Ground-state bootstrap of a soft mode with two components

On the whole of ℝ², with ħ = 1, H = ½(p_x² + p_y²) + V and
  V = −0.5(x² + y²) + 0.25(x² + y²)² − x²y² + 0.25(x² + y²)³.
Bound the ground energy E₀ on both sides.

Bounds, including derived ones, are rounded outwards (lower ones down, upper ones up). Widths and growth factors come from the printed numbers, and keep two significant digits.

Expanded, V = 0.25x⁶ + 0.75x⁴y² + 0.75x²y⁴ + 0.25y⁶ + 0.25x⁴ − 0.5x²y² + 0.25y⁴ − 0.5x² − 0.5y². The ground state is invariant under y → −y, x → −x and (x, y) → (y, x). The partial derivatives of V are
  V_x = 1.5x⁵ + 3x³y² + 1.5xy⁴ + x³ − xy² − x
  V_y = 1.5x⁴y + 3x²y³ + 1.5y⁵ − x²y + y³ − y
Stationarity, ⟨[H, O]⟩ = 0, gives
  O = xp_x: ⟨p_x²⟩ = 1.5⟨x⁶⟩ + 3⟨x⁴y²⟩ + 1.5⟨x²y⁴⟩ + ⟨x⁴⟩ − ⟨x²y²⟩ − ⟨x²⟩
So E₀ = ⟨ε⟩, with ε = x⁶ + 3x⁴y² + 3x²y⁴ + y⁶ + 0.75x⁴ − 1.5x²y² + 0.75y⁴ − x² − y².

Every state has ⟨O†O⟩ ≥ 0, and the ground state also has ⟨O†[H, O]⟩ ≥ 0, as O cannot lower its energy. For O = ∂_x + W, with a polynomial W, these are ⟨P⟩ ≥ 0 and ⟨N⟩ ≥ 0, where
  P = xV_x + W² − W_x, N = ½V_xx − 2WV_x + 0.5|∇W|², and likewise in the other variables.

From below:
  O = ∂_x + 0.81x + 0.6x³ + 0.27xy²: P₁ = 1.86x⁶ + 3.324x⁴y² + 1.5729x²y⁴ + 1.972x⁴ − 0.5626x²y² − 2.1439x² − 0.27y² − 0.81
  O = ∂_y + 0.81y + 0.27x²y + 0.6y³: P₂ = 1.5729x⁴y² + 3.324x²y⁴ + 1.86y⁶ − 0.5626x²y² + 1.972y⁴ − 0.27x² − 2.1439y² − 0.81
  ε − 0.5P₁ − 0.5P₂ = 0.07x⁶ + 0.55155x⁴y² + 0.55155x²y⁴ + 0.07y⁶ − 0.236x⁴ − 0.9374x²y² − 0.236y⁴ + 0.20695x² + 0.20695y² + 0.81
This equals 0.81 + Σ vᵀGv, where the positive pivots of G's Gaussian elimination show that it is a sum of squares:
  v = (xy², x³, x), G = [0.29155, 0.130775, −0.2387; 0.130775, 0.07, −0.118; −0.2387, −0.118, 0.20695], pivots ≈ 0.29, 0.011, 9.8×10⁻⁴
  v = (y³, x²y, y), G = [0.07, 0.13, −0.118; 0.13, 0.29, −0.23; −0.118, −0.23, 0.20695], pivots ≈ 0.070, 0.049, 0.0056
Hence E₀ ≥ 0.81.

From above:
  O = ∂_x + 3.1x: N₃ = −9.3x⁶ − 18.6x⁴y² − 9.3x²y⁴ − 2.45x⁴ + 10.7x²y² + 0.75y⁴ + 7.7x² − 0.5y² + 4.305
  O = ∂_y + 3.1y: N₄ = −9.3x⁴y² − 18.6x²y⁴ − 9.3y⁶ + 0.75x⁴ + 10.7x²y² − 2.45y⁴ − 0.5x² + 7.7y² + 4.305
  −ε − 0.14N₃ − 0.14N₄ = 0.302x⁶ + 0.906x⁴y² + 0.906x²y⁴ + 0.302y⁶ − 0.512x⁴ − 1.496x²y² − 0.512y⁴ − 0.008x² − 0.008y² − 1.2054
This equals −1.67 + Σ vᵀGv:
  v = (y², x², 1), G = [0.048, 0.138, −0.135; 0.138, 0.492, −0.461; −0.135, −0.461, 0.4646], pivots ≈ 0.048, 0.095, 0.029
  v = (xy², x³, x), G = [0.906, 0.453, −0.886; 0.453, 0.302, −0.502; −0.886, −0.502, 0.914], pivots ≈ 0.91, 0.076, 0.0015
  v = (y³, y), G = [0.302, −0.28; −0.28, 0.262], pivots ≈ 0.30, 0.0024
Hence E₀ ≤ 1.67.

Give weight 1 to x and y and weight 3 to each momentum. Both conditions, for all O up to a total weight, and stationarity, for products of two such O, form a semidefinite program in the moments. Its least and greatest ⟨H⟩ bound E₀, and its duals are checked exactly. The width between the bounds is relative to the zero-point energy, E₀ − min V ≈ 1.13.

constraints | free moments | lower | upper | width | seconds
⟨V⟩ with position moments only | 5 | −0.2722 | none | — | 0.02
weight 3, without ⟨O†[H, O]⟩ ≥ 0 | 5 | 0.815 | none | — | 0.02
weight 3 (12 operators) | 7 | 0.815 | 1.376 | 0.50 | 0.05
weight 4 (21 operators) | 12 | 0.835 | 0.873 | 0.034 | 0.08
weight 5 (33 operators) | 18 | 0.8595 | 0.8625 | 0.0027 | 0.1
weight 6 (51 operators) | 24 | 0.860999 | 0.861106 | 9.5×10⁻⁵ | 0.2
weight 7 (75 operators) | 33 | 0.86105578 | 0.86105596 | 1.6×10⁻⁷ | 0.4

Trial states give E₀ ≤ 0.872 (Hartree product) and E₀ ≤ 0.86105587 (44 oscillator states a variable). The bootstrap's upper bound passes the first at weight 5.

With constraints left out at weight 5, each bound's distance from the opposite end of the best interval, [0.86105578, 0.86105587], grows by the factor in brackets:

restriction | lower | upper
momenta appear in no product | 0.8552 (×3.8) | 1.299 (×300)
no O above weight 3 mixes variables | 0.835 (×17) | 1.038 (×120)
⟨O†O⟩ only without momenta | 0.319 (×350) | 1.026 (×110)
⟨O†[H, O]⟩ ≥ 0 only to weight 4, stationarity kept | 0.8595 (×1.0) | 0.8711 (×7.0)
⟨O†O⟩ only to weight 4 | 0.838 (×15) | 0.8701 (×6.3)

The same constraints bound other means. The further columns are uncertified.

mean of | certified at weight 5 | a loose optimum at weight 3, without ⟨O†[H, O]⟩ ≥ 0 | Hartree product state
x² | [0.3385, 0.3406] | 0.34 | 0.33
x²y² | [0.1038, 0.1054] | 0.13 | 0.11
x⁴ | [0.2931, 0.2965] | 0.32 | 0.28
p_x² | [0.7907, 0.7930] | 0.76 | 0.80

The covariance of x² and y² is in [−0.0123, −0.0091], so they are anticorrelated. The variance of x is at least 0.338, so the dipole sum rule makes its polarizability at least 4 × 0.338² ≥ 0.456. The harmonic approximation min V + ½Σω, with min V ≈ −0.272 and ω ≈ 1.28, 2, gives 1.368, which is provably too high.